13 repelling beads joined by 18 springs

Classical beads a to m move in three dimensions. Each of the springs ab, al, am, bc, bh, cd, de, dj, ef, em, fg, fl, gh, hi, ij, im, jk, kl has the energy r²/2, and each of the 78 pairs of beads adds 1/r², r being their distance. Springs can cross. Enclose the lowest energy E₀.

Bounds are rounded outwards (lower ones down, upper ones up), the best c down, and energies in other dimensions up. Unless stated otherwise, gaps come from the printed bounds.

For any w > 0, 1/r² ≥ m(w) − wr²/2 with m = √(2w), and equality at w = 2/r⁴. Giving each pair a weight w leaves Σ m(w) plus a quadratic form in the positions, with the matrix Ω = L − L(w), where L is the springs' graph Laplacian and L(w) that of the weights. So Ω ⪰ 0 proves E₀ ≥ Σ m(w).

Equal weights. The degrees are 3, 3, 2, 3, 3, 3, 2, 3, 3, 3, 2, 3, 3, and det(λ − L) = λ(λ − 1)²(λ − 4)(λ³ − 10λ² + 30λ − 26)³. Its lowest nonzero root, 1, must cover the eigenvalue 13w of L(w), so w = 0.07692 (rounded down) and E₀ ≥ 30.59.

Paths. There are 18, 33, 27 pairs at graph distances D = 1, 2, 3. Try w = c/D⁴. By Cauchy–Schwarz a pair's r² is at most D times the sum of r² along a shortest path, so it loads each spring there by c/D³, shared equally among such paths. The loads, divided by c, are
ab al de ef hi ij: 1 + 4/8 + 5/27 = 1.6852
bh dj fl: 1 + 4/8 + 4/27 = 1.6481
am em im: 1 + 4/8 + 3/27 = 1.6111
bc cd fg gh jk kl: 1 + 3/8 + 5/27 = 1.5602
Loads up to 1 keep Ω ⪰ 0, so c ≈ 0.5934. The unrounded c gives m ≈ 1.0894, 0.2724, 0.1210 and E₀ ≥ 31.86. Testing Ω directly allows c = 0.7242, for 35.20.

Free weights. E is convex in the Gram matrix of the beads, so its minimum in 12 dimensions is easy to find, and its unrounded distances give the best w, here rounded down.
pairs | D | r | w | m | r in 3D
ab al de ef hi ij | 1 | 1.483 | 0.413 | 0.9088 | 1.38–1.87
am em im | 1 | 1.427 | 0.481 | 0.9808 | 1.16–1.32
bc cd fg gh jk kl | 1 | 1.432 | 0.476 | 0.9757 | 1.43–1.60
bh dj fl | 1 | 1.461 | 0.439 | 0.9370 | 1.19–1.58
ac ak ce eg gi ik | 2 | 2.362 | 0.0642 | 0.3583 | 2.15–2.88
ae ai ei | 2 | 2.091 | 0.104 | 0.4561 | 1.59–2.61
af ah bi di ej el | 2 | 2.067 | 0.109 | 0.4669 | 1.49–2.27
bd fh jl | 2 | 2.236 | 0.08 | 0.4000 | 2.27–2.60
bg ch cj dk fk gl | 2 | 2.395 | 0.0608 | 0.3487 | 1.96–2.73
bl df hj | 2 | 2.513 | 0.0501 | 0.3165 | 2.88–3.08
bm dm fm hm jm lm | 2 | 2.077 | 0.107 | 0.4626 | 1.49–1.96
ad aj be eh fi il | 3 | 2.449 | 0.0555 | 0.3332 | 2.25–2.96
ag ci ek | 3 | 2.488 | 0.0522 | 0.3231 | 1.62–2.44
bf bj dh dl fj hl | 3 | 2.593 | 0.0442 | 0.2973 | 2.51–3.16
bk cf cl dg gj hk | 3 | 3.055 | 0.0229 | 0.2140 | 3.18–3.72
cg ck gk | 3 | 3.182 | 0.0195 | 0.1975 | 3.20–3.66
cm gm km | 3 | 2.528 | 0.0489 | 0.3127 | 1.89–2.27
Ω has the diagonal 0.975, 1.098, 0.612, 1.098, 0.975, 1.098, 0.612, 1.098, 0.975, 1.098, 0.612, 1.098, 0.768, and exact elimination finds only the positive pivots 0.975, 0.745, 0.292, 0.372, 0.449, 0.459, 0.02, 0.09, 0.02, 0.03, 0.007, 0.003. So E₀ ≥ 37.96. Weights of 14 digits (0.02 s) give 38.00, and with the best of 150 descents in 3D,
38.00 ≤ E₀ ≤ 39.92.

Relative to the upper bound, the gap is 23% with equal weights, 20% with paths, 12% with the best c and 4.8% with free weights. The relaxed optimum spans 5 dimensions (numerically), with Σx² = 9.54, 9.54, 4.43, 4.43, 3.20 along its principal axes. The trial has Σx² = 14.2, 13.0, 6.90. Of the gap, from unrounded values, 13.2% is the quadratic form Ω, and the tangents lose 86.8%, led by the rows of bm (15.8%), af (10.6%) and ab (8.1%). The best energies found in 1D (85.25) and in 2D (43.83) obey the same bound.